A renormalized lower bound for a spin-½ chain with XIX, XZZ and ZX terms

Each site n ∈ ℤ has a spin ½, with Pauli matrices Xₙ, Yₙ, Zₙ, and

H = Σₙ [−XₙXₙ₊₂ − XₙZₙ₊₁Zₙ₊₂ − 0.5 ZₙXₙ₊₁].

Bound the ground-state energy per site, e, by consistent marginals that a matrix-product tensor compresses.

Bounds are rounded outwards (lower ones down, upper ones up). Gaps come from the printed numbers.

Take the matrix-product state with A(↑) = [[8, 1], [1, −2]] and A(↓) = [[5, −2], [−2, 4]]. On the entries 11, 12, 22 of a symmetric M, its transfer map M → ΣAMAᵀ is [[89, −4, 5], [−2, 9, −10], [5, −20, 20]], with leading eigenvalue 89.55. Contracting with the fixed point [[0.924, −0.032], [−0.032, 0.076]] (shown rounded) on both sides gives ⟨XₙXₙ₊₂⟩ = 0.7983, ⟨XₙZₙ₊₁Zₙ₊₂⟩ = 0.2455 and ⟨ZₙXₙ₊₁⟩ = 0.3220, so e ≤ −1.2048. Bond dimension χ = 32 gives e ≤ −1.211703. The best product state found has −1.183032, which puts the correlation energy at about 0.028671. Gaps to −1.211703, in brackets below, are fractions of that.

Minimizing the energy over density matrices of a window whose left and right marginals agree gives e ≥ −1.518 on 3 sites (11×), −1.305 on 4 (325%), −1.227 on 5 (53%), −1.227 on 6 (53%) and −1.2132 on 7 (5.2%), the last in 2 s.

Beyond six sites, keep only ω = (1⊗W⊗1)ρ(1⊗W⊗1)ᵀ, of side 4χ², where W sends the inner spins to the product of their matrices: ↑↑ → [[65, 6], [6, 5]], ↑↓ → [[38, −12], [9, −10]], ↓↑ → [[38, 9], [−12, −10]], ↓↓ → [[29, −18], [−18, 20]], and so on. If R and L multiply in one more spin's matrix on the right and on the left, the next length's ω′ ⪰ 0 has tr_right ω′ = (1⊗R)ω(1⊗R)ᵀ and tr_left ω′ = (L⊗1)ω(L⊗1)ᵀ. The true state meets all these conditions whatever the tensor, so each entry below is a lower bound on e. A column ends when it stalls, closes the gap or grows costly.

sites | side of ρ | the tensor above | a χ = 3 tensor with energy −1.21108 | a χ = 4 tensor with energy −1.211637
8 | 256 | −1.2214 (34%), 0.2 s | −1.2132 (5.2%), 0.6 s | −1.2132 (5.2%), 4 s
12 | 4096 | −1.2213 (33%), 0.3 s | −1.21236 (2.3%), 1 s | −1.21184 (0.48%), 16 s
16 | 65536 | not run | −1.21236 (2.3%), 3 s | −1.211797 (0.33%), 30 s
24 | 2²⁴ | not run | not run | −1.211796 (0.32%), 59 s

Compression leaves a gap of 0.000093 at best in this table, 16 times smaller than the 0.001497 of seven full sites. A random χ = 2 tensor gives −1.226 (50%) on 12 sites. Altogether −1.211796 ≤ e ≤ −1.211703. The lower bound comes from the table's entry for 24 sites and χ = 4, and the upper from the state with χ = 32, by separate certificates that are not printed.

uncertified mean | optimum on 24 sites, χ = 4 | a trial state of large χ
XₙXₙ₊₂ | 0.7767 | 0.7772
XₙZₙ₊₁Zₙ₊₂ | 0.2567 | 0.2562
ZₙXₙ₊₁ | 0.3569 | 0.3564